A one-dimensional cluster ABCD with contact forces

The real line holds one particle A of mass 2, one particle B of mass 1, one particle C of mass 2 and one particle D of mass 2. H = Σpᵢ²/2mᵢ + Σgᵢⱼδ(xᵢ − xⱼ) over six pairs (ħ = 1), where g(AB) = −2, g(AC) = −1, g(AD) = −2, g(BC) = −1, g(BD) = −1 and g(CD) = 1. Is ABCD stable, and where is the bottom E of its spectrum?

Decimal bounds, including those on the margin of stability, are rounded outwards (lower ones down, upper ones up). Percentages come from the printed bounds.

A pair of reduced mass μ has the cusp exp(−κ|x|), with κ = −μg: κ(AB) = 2 × 2/3 = 4/3, κ(AC) = 1 × 1 = 1, κ(AD) = 2 × 1 = 2, κ(BC) = 1 × 2/3 = 2/3, κ(BD) = 1 × 2/3 = 2/3 and κ(CD) = −1 × 1 = −1. So AB is bound at −½ × 4/3 × 2 = −4/3, AC is bound at −½ × 1 × 1 = −1/2, AD is bound at −½ × 2 × 2 = −2, BC is bound at −½ × 2/3 × 1 = −1/3 and BD is bound at −½ × 2/3 × 1 = −1/3.

Hall–Post: the internal kinetic energy is the sum of the pairs' relative ones with weights (mᵢ + mⱼ)/7, and each weight divides that pair's energy. Dropping the CD repulsion leaves E ≥ −(4/3)/(3/7) − (1/2)/(4/7) − 2/(4/7) − (1/3)/(3/7) − (1/3)/(3/7) = −217/24 ≥ −9.0417.

Barta: E is at least the least Hψ/ψ of any positive ψ. The product ψ of the six cusps cancels every δ, and decays in each gap at the rate a = Σκ of the pairs spanning it. With vᵢ = −∂ᵢ ln ψ/mᵢ, the twelve orderings up to reflection have
ordering | a | v | Hψ/ψ = −Σ½mv² | probability
ABCD | 13/3, 13/3, 5/3 | −13/6, 0, 4/3, 5/6 | −43/6 | 0.0195
ABDC | 13/3, 13/3, 2/3 | −13/6, 0, 11/6, 1/3 | −49/6 | 0.0489
ACBD | 13/3, 3, 5/3 | −13/6, 2/3, 4/3, 5/6 | −121/18 | 0.0282
ACDB | 13/3, 3, 8/3 | −13/6, 2/3, 1/6, 8/3 | −157/18 | 0.0176
ADBC | 13/3, 2, 2/3 | −13/6, 7/6, 4/3, 1/3 | −127/18 | 0.1059
ADCB | 13/3, 2, 8/3 | −13/6, 7/6, −1/3, 8/3 | −175/18 | 0.0265
BACD | 8/3, 13/3, 5/3 | −8/3, −5/6, 4/3, 5/6 | −121/18 | 0.0318
BADC | 8/3, 13/3, 2/3 | −8/3, −5/6, 11/6, 1/3 | −139/18 | 0.0794
BCAD | 8/3, 2, 5/3 | −8/3, 1/3, 1/6, 5/6 | −79/18 | 0.0688
BDAC | 8/3, 3, 2/3 | −8/3, −1/6, 7/6, 1/3 | −91/18 | 0.1147
CABD | 2/3, 3, 5/3 | −1/3, −7/6, 4/3, 5/6 | −55/18 | 0.1835
CBAD | 2/3, 2, 5/3 | −1/3, −4/3, 1/6, 5/6 | −31/18 | 0.2752
The least value, in ADCB, proves E ≥ −175/18 ≥ −9.7223. The probabilities go as 1/Πa, and averaging with their unrounded values gives E ≤ −12793/2763 ≤ −4.6301.

The v need not be a gradient. Squaring ∂ᵢ + mᵢvᵢ proves E ≥ −max Σ½mv² whenever the separation speeds of two neighbours, before and after their exchange, add up to at least −2g: 4 for AB, 2 for AC, 4 for AD, 2 for BC, 2 for BD and −2 for CD. The optimum rounds to this, with v reversed and negated in mirror images.
ordering | v | Σ½mv²
ABCD | −1.89, 0.2, 1.3, 0.48 | 5.5125
ABDC | −1.84, 0.3, 1.43, 0.25 | 5.538
ACBD | −1.9, 0.23, 1.13, 1.1 | 5.51135
ACDB | −1.71, 0.71, 0, 2.03 | 5.48865
ADBC | −1.93, 0.41, 1.28, 0.88 | 5.4866
ADCB | −1.57, 0.92, −0.37, 2.03 | 5.50865
BACD | −2.5, −0.59, 1.32, 0.53 | 5.4964
BADC | −2.41, −0.55, 1.49, 0.28 | 5.50505
BCAD | −2.58, −0.13, −0.04, 1.47 | 5.5076
BDAC | −2.41, −0.77, 1.19, 0.77 | 5.50595
CABD | −1.02, −1.15, 1.2, 1.56 | 5.5165
CBAD | −1.1, −1.55, 0.1, 1.76 | 5.51885
In BADC, for instance, BA has 1.86 + 2.14 = 4 with ABDC, AD has 2.04 + 1.96 = 4 with BDAC and DC has −1.21 − 0.79 = −2 with BACD. Hence E ≥ −5.538.

For an upper bound, let the rate in a gap depend freely on the two groups that it separates: a = 4 for A–BCD, 2.5 for B–ACD, 1.3 for C–ABD, 2.5 for D–ABC, 4.1 for AB–CD, 3.6 for AC–BD and 2.7 for AD–BC.
ordering | probability, rounded to sum to 1 | v | Σ½mv² | contacts Σga
ABCD | 0.0352 | −2, −0.1, 0.8, 1.25 | 6.208 | −8 − 4.1 + 2.5 = −9.6
ABDC | 0.0676 | −2, −0.1, 1.4, 0.65 | 6.388 | −8 − 4.1 + 1.3 = −10.8
ACBD | 0.0401 | −2, 0.2, 1.1, 1.25 | 6.208 | −4 − 3.6 − 2.5 = −10.1
ACDB | 0.0401 | −2, 0.2, 0.55, 2.5 | 7.468 | −4 + 3.6 − 2.5 = −2.9
ADBC | 0.1027 | −2, 0.65, 1.4, 0.65 | 5.825 | −8 − 2.7 − 1.3 = −12
ADCB | 0.0534 | −2, 0.65, 0.1, 2.5 | 7.558 | −8 + 2.7 − 2.5 = −7.8
BACD | 0.0563 | −2.5, −0.8, 0.8, 1.25 | 5.968 | −5 − 4.1 + 2.5 = −6.6
BADC | 0.1082 | −2.5, −0.8, 1.4, 0.65 | 6.148 | −5 − 8.2 + 1.3 = −11.9
BCAD | 0.0855 | −2.5, −0.1, 0.1, 1.25 | 4.708 | −2.5 − 2.7 − 5 = −10.2
BDAC | 0.1233 | −2.5, −0.55, 1.15, 0.65 | 5.173 | −2.5 − 7.2 − 1.3 = −11
CABD | 0.1233 | −0.65, −1.15, 1.1, 1.25 | 3.913 | −1.3 − 7.2 − 2.5 = −11
CBAD | 0.1643 | −0.65, −1.4, 0.1, 1.25 | 2.975 | −1.3 − 5.4 − 5 = −11.7
The unrounded entries give E ≤ −5.1919, and sums of 3, 8 and 24 such functions give −5.2538, −5.2853 and −5.2967 (1.1 s).

Against E ≤ −5.2967, relative gaps are 71% for Hall–Post, 84% for Barta and 4.0% for the unrounded v, whose bound is −5.5084 (20 ms). Dropping the CD repulsion lowers that to −6.262. Uncertified, the optimum's multipliers (and the trial state) give probability 0.103 (0.139) to CBAD, 0.116 (0.123) to BDAC and 0.130 (0.117) to BADC, the trial state's three likeliest orderings, while ⟨δ⟩ is 1.74 (1.71) for AB, 1.22 (1.15) for AC, 2.16 (2.16) for AD, 1.10 (1.02) for BC, 1.34 (1.37) for BD and 0.44 (0.67) for CD.

The same bound on the fragments gives thresholds of at least −4.5756 for C + ABD, at least −2.7815 for D + ABC, −7/3 for AD + BC, at least −2.2365 for B + ACD, −4/3 for AB + CD, −5/6 for AC + BD and at least −0.6724 for A + BCD. So ABCD is stable, by at least 0.7211, or about 14% of |E|.